Choosing moments to bound the energy of a seven-site cluster with 13 bonds in the attractive Hubbard model

The seven sites have one orbital each, and the 13 bonds are 1–2–…–7, 1–7, 2–7, 3–5, 3–6, 3–7, 4–6 and 5–7. The Hamiltonian is H = −t Σ hᵢⱼ + U Σ nᵢ↑nᵢ↓, where hᵢⱼ = Σσ (c†ᵢσ cⱼσ + h.c.) hops along a bond. Here t = 1 and U = −4, so energies are in units of t.

E₀ is the lowest energy of this finite lattice model with eight electrons. Which of 10 families of constraints raise a lower bound on it most cheaply?

Bounds are rounded outwards (lower ones down, upper ones up), and in the table of candidates, shares between 1.5% and 2% are rounded down. Unless stated otherwise, gaps and percentages come from the printed numbers.

The one-electron levels are −3.981, −1.525, 0.352, 0.592, 1, 1.695 and 1.866, so eight free electrons close a shell below a gap of 0.408, at a total of −9.12. With the interaction, the best determinant found gives E₀ ≤ −20.2417, and a Lanczos vector of spin 0 over 1225 determinants gives E₀ ≤ −20.9795. Their difference, 0.7378, serves as the correlation energy.

A ground state makes the matrix ⟨A†B⟩ positive semidefinite for A, B in any list of operators, and has ⟨A†(Σnᵢ − 8)⟩ = 0, so the least ⟨H⟩ under these conditions is a lower bound. The first list has 1, cᵢσ, nᵢ, nᵢ↑nᵢ↓, cᵢ↑cᵢ↓, the spins Sᵢ and their adjoints. Averaging over spin rotations and the symmetry (5↔6) leaves 123 unknown moments, and the bound is −25.1223, which up to rounding is the free value plus U for four pairs. No state has the optimal moments found. They make site 5 empty, single and double with probabilities p₀ = 0.659, p₁ = 0.000 and p₂ = 0.341, for which Cauchy–Schwarz limits √(⟨h₃₅⟩² + ⟨h₄₅⟩² + ⟨h₅₆⟩² + ⟨h₅₇⟩²) to √(8p₁)(√p₀ + √p₂) = 0.00, yet they have √(0.345² + 0.494² + 1.362² + 0.941²) = 1.76.

At site 2 the equations of motion are
  [c₂↑, H] = −c₁↑ − c₃↑ − c₇↑ − 4n₂↓c₂↑,
  [n₂↓c₂↑, H] = −4n₂↓c₂↑ − (n₂↓c₁↑ − S⁻₂c₁↓ + c†₁↓c₂↑c₂↓) − (n₂↓c₃↑ − S⁻₂c₃↓ + c†₃↓c₂↑c₂↓) − (n₂↓c₇↑ − S⁻₂c₇↓ + c†₇↓c₂↑c₂↓).
They suggest some of these 10 candidates, each taken together with adjoints, spin-rotated images and i ↔ j:
- Hubbard operators: nᵢ↓cᵢ↑ on the 7 sites
- bond hops: c†ᵢσ cⱼσ′ on the 13 bonds
- spin-dressed electrons: Sᶻᵢcⱼ↑ + S⁻ᵢcⱼ↓ on the 13 bonds
- pair-dressed holes: c†ⱼ↓cᵢ↑cᵢ↓ on the 13 bonds
- spin twists: Sᵢ×Sⱼ on the 13 bonds
- distant charge dressings: nᵢcₖ↑ on the 7 pairs i, k two bonds apart
- distant pair dressings: c†ₖ↓cᵢ↑cᵢ↓ on the 7 pairs i, k two bonds apart
- two-site density matrices: ρ ⪰ 0 on the 13 bonds
- three-site density matrices: ρ ⪰ 0 on the 21 connected triples
- stationarity conditions: ⟨[H, A†B]⟩ = 0, true of any eigenstate, for A and B of the form cᵢ↑ or nᵢ↓cᵢ↑

Each round tries every candidate left. The table gives the share of the remaining gap that it closes, and in brackets the moments that it adds. Of those that close at least 2% and a third of the round's largest share, the best per added moment is kept. A row ends when its family is kept. We stop after six rounds. Figures for sets whose bounds aren't printed use unrounded values.

candidate | round 1 | round 2 | round 3 | round 4 | round 5 | round 6
Hubbard operators | 82% (47)
bond hops | 82% (268) | 26% (249)
spin-dressed electrons | 54% (278) | 27% (299) | 21% (239) | 22% (389) | 30% (524) | 29% (515)
pair-dressed holes | 0% (245) | 27% (309) | 47% (239) | 56% (389)
spin twists | 0% (45) | 0% (45) | 8% (132) | 3% (132) | 1.5% (132) | 1% (132)
distant charge dressings | 0% (105) | 7% (134) | 23% (102)
distant pair dressings | 0% (96) | 6% (130) | 9% (118) | 6% (193) | 17% (249) | 18% (249)
two-site density matrices | 37% (29) | 17% (0) | 8% (0) | 3% (0) | 5% (0) | 3% (0)
three-site density matrices | 71% (986) | 54% (942) | 55% (798) | 47% (782) | 36% (635) | 34% (626)
stationarity conditions | 0% (61) | 1% (45) | 11% (27) | 9% (27) | 12% (25)

round | added | moments | largest block | seconds for the kept set | E₀ ≥ | gap/correlation energy
1 | Hubbard operators | 170 | 12 | 0.05 | −21.7247 | 101%
2 | bond hops | 419 | 31 | 0.1 | −21.5273 | 74%
3 | distant charge dressings | 521 | 31 | 0.2 | −21.4024 | 57%
4 | pair-dressed holes | 910 | 41 | 0.6 | −21.1673 | 25%
5 | stationarity conditions | 935 | 41 | 1 | −21.1453 | 22%
6 | distant pair dressings | 1184 | 51 | 1.0 | −21.1158 | 18%

The pair-dressed holes work together with the Hubbard operators: they raise the bound by under 0.001 in round 1, but by 0.203 in round 2. Once the Hubbard operators are in, the gain from bond hops falls from 3.408 to 0.1974. Leaving one family out of the final set multiplies its gap by 3.4 (Hubbard operators), 3.0 (bond hops), 1.65 (distant charge dressings), 2.6 (pair-dressed holes), 1.14 (stationarity conditions) and 1.22 (distant pair dressings).

Here are some uncertified moments of the optima found, beside the symmetry-averaged trial state's.

moment | round 1 | round 2 | round 6 | trial state
⟨n₁⟩ | 1.638 | 1.552 | 1.731 | 1.821
⟨n₂⟩ | 1.379 | 1.307 | 1.448 | 1.542
⟨n₃⟩ | 0.821 | 0.865 | 0.774 | 0.690
⟨n₄⟩ | 1.373 | 1.421 | 1.564 | 1.621
⟨n₅⟩ | 0.911 | 0.941 | 0.768 | 0.693
⟨n₁↑n₁↓⟩ | 0.773 | 0.725 | 0.820 | 0.871
⟨n₂↑n₂↓⟩ | 0.619 | 0.572 | 0.648 | 0.695
⟨n₃↑n₃↓⟩ | 0.317 | 0.334 | 0.272 | 0.221
⟨n₄↑n₄↓⟩ | 0.631 | 0.652 | 0.715 | 0.742
⟨n₅↑n₅↓⟩ | 0.383 | 0.396 | 0.283 | 0.236
⟨h₁₂⟩ | 0.440 | 0.500 | 0.326 | 0.219
⟨h₁₇⟩ | 0.624 | 0.668 | 0.583 | 0.533
⟨h₂₃⟩ | 0.902 | 0.993 | 0.945 | 0.948
⟨h₂₇⟩ | 0.505 | 0.505 | 0.416 | 0.375
⟨h₃₄⟩ | 0.605 | 0.636 | 0.569 | 0.546

The mean occupations per one-electron orbital, each rounded on its own, are:

level | round 1 | round 2 | round 6 | trial state
−3.981 | 1.977 | 1.941 | 1.941 | 1.930
−1.525 | 1.937 | 1.898 | 1.908 | 1.901
0.352 | 1.400 | 1.538 | 1.504 | 1.518
0.592 | 1.486 | 1.516 | 1.628 | 1.751
1.000 | 0.579 | 0.634 | 0.353 | 0.253
1.695 | 0.356 | 0.256 | 0.364 | 0.371
1.866 | 0.266 | 0.217 | 0.301 | 0.277

With the multipliers checked in interval arithmetic, the families kept give −21.1158 ≤ E₀ ≤ −20.9795. For other values of U, here is the bracket with the first list and Hubbard operators, and the share of it that one more family closes.

U | −8 | −2 | 1 | 2 | 4 | 8 | 16
E₀ ≤ | −35.182 | −14.622 | −6.746 | −4.969 | −1.924 | 3.079 | 11.695
E₀ ≥ | −36.185 | −14.980 | −7.114 | −5.620 | −3.072 | 1.397 | 9.728
bond hops | 25% | 32% | 32% | 26% | 27% | 27% | 22%
spin-dressed electrons | 21% | 41% | 58% | 64% | 68% | 72% | 74%
pair-dressed holes | 29% | 30% | 14% | 7% | 4% | 3% | 1%
spin twists | 0% | 0% | 0% | 0% | 0% | 0% | 0%
distant charge dressings | 6% | 12% | 9% | 3% | 2% | 1% | 1%
distant pair dressings | 3% | 12% | 8% | 4% | 3% | 1% | 1%
two-site density matrices | 24% | 19% | 21% | 21% | 28% | 40% | 57%
three-site density matrices | 66% | 48% | 47% | 45% | 48% | 57% | 69%
stationarity conditions | 1% | 1% | 1% | 1% | 1% | 0.3% | 0.2%